The ground-state spin of spins 2 on a square antiprism

All 8 sites have spin s = 2. H = Σ J Sᵢ·Sⱼ over 16 bonds:
J = 1 on 1–2, 1–4, 1–5, 1–6, 2–3, 2–6, 2–7, 3–4, 3–7, 3–8, 4–5, 4–8, 5–6, 5–8, 6–7, 7–8
Without diagonalizing, which total spin from 0 to 16 has the least energy E(S)? M is the total Sᶻ.

Bounds are rounded outwards (lower ones down, upper ones up). Differences and the percentage come from the printed bounds.

Lieb–Mattis fails on the loop 1–2–6–1, with its 3 antiferromagnetic bonds. A best collinear state turns 2, 4, 5, 7 down and frustrates 1–6, 2–7, 3–8, 4–5, for an energy −64 + 2×16 = −32 and |M| = 0.

S(A) sums the spins on the sites A, and a ⊗ b → c gives the sizes of two spins and of their sum. In a coupled state Sᵢ acts as gᵢS(A) (projection theorem), with g = 1 at first. Joining A to B adds the energy K times the product S(A)·S(B), where K = Σ J gᵢgⱼ over the bonds between them:
  Align S(1,3) to 4: g = 1/2.
  Align S(2,4) to 4: g = 1/2.
  Align S(5,7) to 4: g = 1/2.
  Align S(6,8) to 4: g = 1/2.
  S(5,7) with S(6,8), 4 ⊗ 4 → 0: product (0 − 20 − 20)/2 = −20, K = 4×1×(1/2)×(1/2) = 1, energy −20.
  S(1,3) with S(2,4), 4 ⊗ 4 → 0: product (0 − 20 − 20)/2 = −20, K = 4×1×(1/2)×(1/2) = 1, energy −20.
So min E ≤ −2×20 = −40, with S = 0. A matrix-product state certifies E(0) ≤ −40.665. Any sector with a lower bound above that is out.

Split H − 4.5M into solvable pieces and their symmetry images, whose minima add up to a lower bound. M′ is a piece's own M:
  0.25 S(1,2,6)² − M′ is least at spin 1: 0.25×2 − 1×1 = −0.5 [8 images]
  0.5 S(1,3)·S(2,4) − 1.5M′ is least at 4 ⊗ 4 → 2: 0.5×(−17) − 1.5×2 = −11.5; likewise S(5,7)·S(6,8)
Bonds in several pieces get their full J: 2×0.5 = 1 on 1–2, 1–5 (and bonds equivalent by symmetry). The pieces' fields total 1.5 + 3×1 = 4.5 on every site. Subtract the squares' s(s+1) terms, 36. The sum is −8×0.5 − 2×11.5 − 36 = −63, so at M = S, E(S) ≥ −63 + 4.5S. That reaches −40.665 at S ≈ 4.96, and excludes S ≥ 5.

A moment bound minimizes ⟨H⟩ requiring only ⟨O†O⟩ ≥ 0 for spin polynomials O of a given degree (at degree 3, scalars and vectors on connected sites), and that S² acts as S(S+1) in the moments used. Optimality adds two facts about a sector's lowest state: ⟨[H, Sᵢ·Sⱼ×Sₖ]⟩ = 0, and ⟨[O, [H, O]]⟩ ≥ 0 for O = Σ c Sᵢ·Sⱼ. Certified bounds on E(S) (costs are for S = 0), with a dash where one wasn't run:
S | multiplets | degree 1 (4 moments, <0.1 s) ≥ | degree 2 (42, <0.1 s) ≥ | + optimality (42, 0.1 s) ≥ | + degree 3 (258, 0.5 s) ≥ | trial ≤
0 | 1085 | −48.001 | −40.988 | −40.949 | −40.682 | −40.665
1 | 3080 | −47.251 | −40.241 | −40.189 | −39.907 | −39.684
2 | 4600 | −45.751 | −38.701 | – | – | –
3 | 5460 | −43.501 | −36.371 | – | – | –
4 | 5620 | −40.501 | −33.263 | – | – | –
5 | 5180 | −36.751 | −29.373 | – | – | –
The spins not listed are already excluded.

Degree 1 removes S = 4; degree 2 removes S = 1, 2 and 3. E(0) is enclosed to 0.017 (0.042% of 40.665). So the ground state has S = 0, as the collinear state suggests. The lowest level of another spin lies between −39.907 + 40.665 = 0.758 and −39.684 + 40.682 = 0.998 higher. In H − hM, no higher spin crosses before h = 0.758.

Uncertified, symmetrized ⟨Sᵢ·Sⱼ⟩ at S = 0 in the last relaxation (trial state in brackets), for one bond of each symmetry class: −4.87 (−4.88) on 1–2, −0.21 (−0.20) on 1–5.